Weighted clusters for the spin-1/2 J–Q model on a bond-depleted body-centred cubic lattice, J = (1, 0.5, 0.5), Q = 5

Spins 1/2 sit on an infinite body-centred cubic lattice with 1/4 of its bonds removed. Its 3D cell has four sites (A1 to A3, B), and A2(0,−1,1) is A2 shifted by (0,−1,1) cells. Each cell's twelve bonds form three symmetry classes:
class 1, J₁ = 1: A1–A2, A1–A2(0,−1,1), A1–A3, A1–A3(−1,0,−1), A2–A3(0,0,−1), A2–A3(−1,1,−1) (making a connected net)
class 2, J₂ = 0.5: A1–B(0,−1,0), A2–B, A3–B (making three-arm stars)
class 3, J₃ = 0.5: A1–A1(1,0,0), A2–A2(1,0,0), A3–A3(1,0,0) (making chains)
H = Σ J Sᵢ·Sⱼ − Q Σ R counts each bond once, with Q = 5 and ħ = 1. Each cell has a term R on the rings A1–A2(0,−1,1)–A3(0,−1,0)–B(0,−1,0), A1–A2–B–A3 and A1–A3(−1,0,−1)–A2(0,−1,0)–B(0,−1,0). On a ring 1–2–3–4, R = Π₁₂Π₃₄ + Π₁₄Π₂₃, with the singlet projector Πᵢⱼ = 1/4 − Sᵢ·Sⱼ. Bound the ground-state energy per site, e.

Bounds are rounded outwards (lower ones down, upper ones up). Unless stated otherwise, gaps and percentages come from the printed numbers.

Let c₁, c₂, c₃ be the means of ⟨S·S⟩ over each class and r that of ⟨R⟩ over the rings. Then e = 1.5 c₁ + 0.375 c₂ + 0.375 c₃ − 3.75 r. One bond has S·S = −3/4, 1/4 at total spin 0, 1, with levels −0.75, 0.25 in class 1; −0.375, 0.125 in classes 2 and 3. R lies between 0 and 3/2. Term by term, e ≥ −(3/2) × 0.75 − (3/2) × 0.375 − (3/4) × 7.5 = −7.3125.

Any state bounds e from above. These repeat a unit along the given cell vectors, perhaps with commuting or disjoint gates on top, so that interval arithmetic can evaluate them on the infinite lattice.
optimized unit | repeated by | e ≤
eight unentangled spins | (1,0,1) (1,−1,0) (0,1,−1) | −2.4375 + 10⁻⁶
one 16-site cluster | (2,0,0) (1,0,1) (1,−2,1) | −3.1766
one 16-site cluster joined by four 4-site gates | (2,0,0) (1,0,1) (1,−2,1) | −3.4045

For Anderson's cluster bound, spread one cell's total couplings, 6 for c₁, 1.5 for c₂, 1.5 for c₃ and −15 for r, over the matching terms in a cluster, to make an operator W. Averaged over its symmetry copies, ⟨W⟩ = 4e in the ground state, so e ≥ λ/4 for its lowest eigenvalue λ. The weights can be tuned, and other terms added with weights that cancel over equivalent places, since neither changes that average. These are six of 49 clusters tried with tuned weights, each the best trade-off of bound and simplicity in its size range, except V, picked as a weaker contrast:
I, B with its three neighbours and three further sites: B, A1(0,1,0), A1(1,1,0), A2, A3, A2(0,0,1), A3(−1,1,−1)
II, a class-2 bond with seven of its eight neighbours: A1, B(0,−1,0), A1(−1,0,0), A2(0,−1,1), A3(−1,0,−1), A2(0,−1,0), A3(0,−1,0), A2, A3
III, a class-2 bond with its eight neighbours and one further site: A1, B(0,−1,0), A1(1,0,0), A1(−1,0,0), A2(0,−1,1), A3(−1,0,−1), A2(0,−1,0), A3(0,−1,0), A2, A3, B
IV, a class-2 bond with its eight neighbours and three further sites: A1, B(0,−1,0), A1(1,0,0), A1(−1,0,0), A2(0,−1,1), A3(−1,0,−1), A2(0,−1,0), A3(0,−1,0), A2, A3, B, A3(0,0,−1), A2(1,−1,1)
V, a class-1 hexagon with seven of its 28 neighbours: A1, A2, A3(−1,1,−1), A1(0,1,0), A2(0,0,1), A3, B, A1(1,0,0), A2(1,0,1), A3(0,1,−1), A1(−1,0,0), A2(−1,0,1), A3(−2,1,−1)
VI, a class-2 bond with its eight neighbours and four further sites: A1, B(0,−1,0), A1(1,0,0), A1(−1,0,0), A2(0,−1,0), A3(0,−1,0), A1(0,−1,0), A2(0,−1,1), A3(−1,0,−1), A2, A3, A3(0,0,−1), A2(1,−1,1), B

The table has certified lower bounds on e, with the number of free weights in brackets. The gap is from a row's best bound to the best trial state's energy, relative to 2.9358, that state's depth below the infinite-temperature energy −0.46875.
cluster | sites | bonds by class | equal weights | tuned weights | added pair terms | added four-site terms | gap | seconds
I | 7 | 4+3+1 | −5.8716 | −4.9038 (2) | −4.9038 (3) | −4.8915 (9) | 51% | <0.1
II | 9 | 6+3+1 | −5.6538 | −4.1015 (3) | −4.0683 (6) | −4.0473 (12) | 22% | 0.2
III | 11 | 6+5+2 | −4.8207 | −3.9514 (6) | −3.9275 (13) | −3.9095 (21) | 17% | 2
IV | 13 | 10+5+4 | −4.8384 | −3.9324 (9) | −3.8849 (22) | not run | 16% | 5
V | 13 | 6+3+6 | −4.9268 | −4.9268 (1) | −4.9209 (4) | −4.9203 (14) | 52% | 2
VI | 14 | 12+5+4 | −4.5475 | −3.9306 (11) | −3.8685 (29) | not run | 16% | 9
On VI, tuned weights close 54% of the gap from −4.5475 and added pair terms 5.4%. The 11 sites of III beat the 13 of V by 1.0108.

Number the sites of IV from 1 to 13. Each row's terms share its weight evenly.
for | terms | equal weight | mean in a ground state of that W | tuned weight
c₁ | 1–5, 1–6 | 1.2 | −0.204 | 6.8
c₁ | 1–9, 1–10 | 1.2 | −0.211 | 6.3
c₁ | 3–12, 3–13 | 1.2 | −0.495 | 0.1
c₁ | 5–8, 6–7 | 1.2 | −0.681 | −8.1
c₁ | 9–12, 10–13 | 1.2 | −0.333 | 0.9
c₂ | 1–2 | 0.3 | −0.554 | 7.4
c₂ | 2–7, 2–8 | 0.6 | −0.240 | −0.1
c₂ | 9–11, 10–11 | 0.6 | −0.496 | −5.8
c₃ | 1–3 | 0.375 | −0.086 | 1.2
c₃ | 1–4 | 0.375 | −0.029 | 1.1
c₃ | 5–13, 6–12 | 0.75 | −0.110 | −0.8
r | 1–5–8–2, 1–6–7–2 | −10 | 1.213 | −9.2
r | 1–9–11–10 | −5 | 0.836 | −5.8
Equal weights let r be 0.836 on 1–9–11–10 but 1.213 on the equivalent 1–5–8–2. Tuning gives these two terms the weights −5.8 and −4.6, and both means become 0.877 in a mixture of the tuned W's lowest states. For total Sᶻ = 1/2, 3/2, 5/2, 7/2, 9/2, W's lowest levels are −15.7311, −15.7308, −15.7264, −15.6962, −14.6136, and no other sector goes below the least of them. With these rounded weights, interval Cholesky factorization proves W ≥ −15.7312, so e ≥ −3.9328. The table's −3.9324 comes from a separate certificate, with the weights tuned to seven decimals.

That optimum still tells apart operators that the lattice makes equivalent. Added terms equalize the sets (a), (b) and (c) in turn, each the best of up to four tried, using seven of the 13 further free weights.
set | added terms | mean just before its turn | weight
(a) | S·S on 1–12, 1–13 | 0.124 | −2.9
(a) | S·S on 3–9, 3–10 | 0.203 | 0.5
(a) | S·S on 4–5, 4–6 | 0.216 | 0.5
(a) | S·S on 5–10, 6–9 | 0.198 | 1.5
(a) | S·S on 7–12, 8–13 | 0.180 | 0.4
(b) | S·S on 1–7, 1–8 | 0.190 | −2.1
(b) | S·S on 7–8 | 0.214 | 1.1
(b) | S·S on 9–10 | 0.248 | 1
(c) | S·S on 1–11 | 0.161 | −0.8
(c) | S·S on 2–5, 2–6 | 0.181 | 0.8
The 13 earlier weights are now 7.8, 6.9, 0, −8.5, −0.2, 7.8, −0.4, −5.9, 1.4, 1.3, −1.2, −9.5, −5.5. With this rounding, W ≥ −15.5500, so e ≥ −3.8875, a gain of 0.0453. With unrounded weights, the three steps bring 68.3%, 28.5% and 3.2% of the gain. The table's −3.8849 comes from a separate certificate, with all 22 free weights tuned to seven decimals.

The best lower bound is the table's entry for VI with added pair terms, whose certificate isn't printed. So −3.8685 ≤ e ≤ −3.4045, which is 0.9670 to 1.4310 below the unentangled state's −2.4375. Diagonalizing 16 sites with periods (2,−1,1) (1,1,0) (1,0,−1) gives an uncertified −3.7926.
uncertified mean | optimum of cluster VI | best trial state | difference × coefficient in e
c₁ | −0.2865 | −0.2574 | 0.0437
c₂ | −0.3883 | −0.3750 | 0.0050
c₃ | −0.1440 | −0.1414 | 0.0010
r | 0.8638 | 0.7533 | 0.4144
The last column adds up to 0.4641, which differs from cluster VI's gap of 0.4640 owing to rounding.

Retuning cluster IV, without added terms, at other values of Q gives these bounds, beside its uncertified means:
Q | e ≥ | c₁ | c₂ | c₃ | r
2 | −1.9712 | −0.31 | −0.39 | −0.18 | 0.86
3 | −2.6210 | −0.30 | −0.39 | −0.17 | 0.87
4 | −3.2754 | −0.30 | −0.39 | −0.15 | 0.87
6 | −4.5908 | −0.29 | −0.39 | −0.14 | 0.88
7 | −5.2503 | −0.29 | −0.39 | −0.14 | 0.88
9 | −6.5711 | −0.29 | −0.39 | −0.13 | 0.88
Used as a trial state at another Q, the original ground state has energy e + (−0.75 r)(Q − 5), which can't be below that row's bound. Since e ≤ −3.4045, Q = 9 gives r ≤ (−6.5711 + 3.4045)/(−3) ≤ 1.056 and Q = 2 gives r ≥ (−1.9712 + 3.4045)/2.25 ≥ 0.637.